Magnetization steps of spins 3/2 on a ring of 11

All 11 sites have spin s = 3/2. H = Σ J Sᵢ·Sⱼ over 11 bonds:
J = 1 on 1–2, 1–11, 2–3, 3–4, 4–5, 5–6, 6–7, 7–8, 8–9, 9–10, 10–11
Bound the lowest energy E(S) of each total spin. With M the total Sᶻ, which M are provably the ground state's in H − hM?

Bounds on E(S) are rounded outwards (lower ones down, upper ones up), and the largest ε is rounded up. Gaps, steps and percentages come from the printed numbers.

The polarized state has E(33/2) = 11×2.25 = 24.75. A magnon Σ uᵢS⁻ᵢ lowers this by ε if εuᵢ = Σⱼ J sⱼ(uᵢ − uⱼ). Here Σⱼ J sⱼ is 3 on every site, which leads to ε(ε⁵ − (33/2)ε⁴ + 99ε³ − (2079/8)ε² + (4455/16)ε − 2673/32)² = 0. The largest ε is just under 5.8785 (2-fold). With each spin split into 2s spins 1/2, magnons are bosons whose hard cores and SᶻSᶻ repulsion (J > 0) only raise the energy, so E(33/2 − k) ≥ 24.75 − 5.8785k, and ε is the saturation field.

For S = 11/2, split H − 2M into solvable pieces, whose minima add up to a lower bound. S(A) sums the spins on the sites A, and a ⊗ b → c gives the sizes of two spins and of their sum. M′ is a piece's own M:
  S₁·S₂ − M′ is least at 3/2 ⊗ 3/2 → 0: −3.75 − 1×0 = −3.75; likewise S₁·S₁₁, S₂·S₃, S₃·S₄, S₄·S₅, S₅·S₆, S₆·S₇, S₇·S₈, S₈·S₉, S₉·S₁₀ and S₁₀·S₁₁
The pieces' fields total 2×1 = 2 on every site. The sum is −11×3.75 = −41.25, so at M = S, E(S) ≥ −41.25 + 2S.

A moment bound minimizes ⟨H⟩ requiring only ⟨O†O⟩ ≥ 0 for spin polynomials O of a given degree (at degree 3, scalars and vectors on connected sites), and that S² acts as S(S+1) in the moments used. From degree 2 it also uses two facts about a sector's lowest state: ⟨[H, Sᵢ·Sⱼ×Sₖ]⟩ = 0, and ⟨[O, [H, O]]⟩ ≥ 0 for O = Σ c Sᵢ·Sⱼ. At S = 11/2 the sizes are 5 (<0.1 s), 95 (0.1 s) and 175 (0.2 s) moments. Certified bounds on E(S), with the pieces retuned for each S:
S | multiplets | magnons ≥ | pieces ≥ | degree 1 ≥ | degree 2 ≥ | degree 3 ≥ | trial ≤
31/2 | 10 | 18.871 | 18.750 | 5.979 | 18.500 | 18.806 | 18.872
29/2 | 55 | 12.993 | 12.750 | 0.456 | 12.610 | 12.928 | 13.189
27/2 | 220 | 7.114 | 6.750 | −4.710 | 7.084 | 7.450 | 7.810
25/2 | 704 | 1.236 | 0.750 | −9.519 | 1.920 | 2.328 | 2.766
23/2 | 1892 | −4.643 | −5.250 | −13.973 | −2.880 | −2.447 | −1.941
21/2 | 4400 | −10.521 | −10.250 | −18.070 | −7.315 | −6.872 | −6.308
19/2 | 9020 | −16.400 | −14.250 | −21.811 | −11.383 | −10.942 | −10.330
17/2 | 16,500 | −22.278 | −18.250 | −25.195 | −15.084 | −14.656 | −14.004
15/2 | 27,148 | −28.157 | −22.250 | −28.223 | −18.414 | −18.010 | −17.325
13/2 | 40,348 | −34.035 | −26.250 | −30.895 | −21.372 | −21.002 | −20.291
11/2 | 54,220 | −39.914 | −30.250 | −33.211 | −23.954 | −23.625 | −22.913
9/2 | 65,680 | −45.792 | −32.250 | −35.171 | −26.153 | −25.870 | −25.145
7/2 | 71,060 | −51.671 | −33.000 | −36.774 | −27.958 | −27.723 | −27.025
5/2 | 67,232 | −57.549 | −33.000 | −38.021 | −29.354 | −29.163 | −28.539
3/2 | 52,844 | −63.428 | −33.000 | −38.912 | −30.332 | −30.171 | −29.689
1/2 | 29,150 | −69.306 | −33.000 | −39.446 | −30.874 | −30.717 | −30.487

Relative to the spectrum's width, about 24.75 + 30.487 = 55.237, the worst gaps to the trial energies are 70% for magnons (at S = 1/2), 13% for pieces (at S = 11/2), 23% for degree 1 (at S = 31/2), 2.0% for degree 2 (at S = 15/2) and 1.3% for degree 3 (at S = 9/2).

M = S is lowest wherever its trial energy − hS is below the lower bound − hS′ of every other spin S′. That proves these steps below saturation:
  M = 1/2 between h = 0 and −30.171 + 30.487 = 0.316
This, at 1/33 of the full M, spans 5.4% of the saturation field. The table leaves M = 3/2, 5/2, 7/2, 9/2, 11/2, 13/2, 15/2, 17/2, 19/2, 21/2, 23/2, 25/2, 27/2, 29/2 and 31/2 undecided.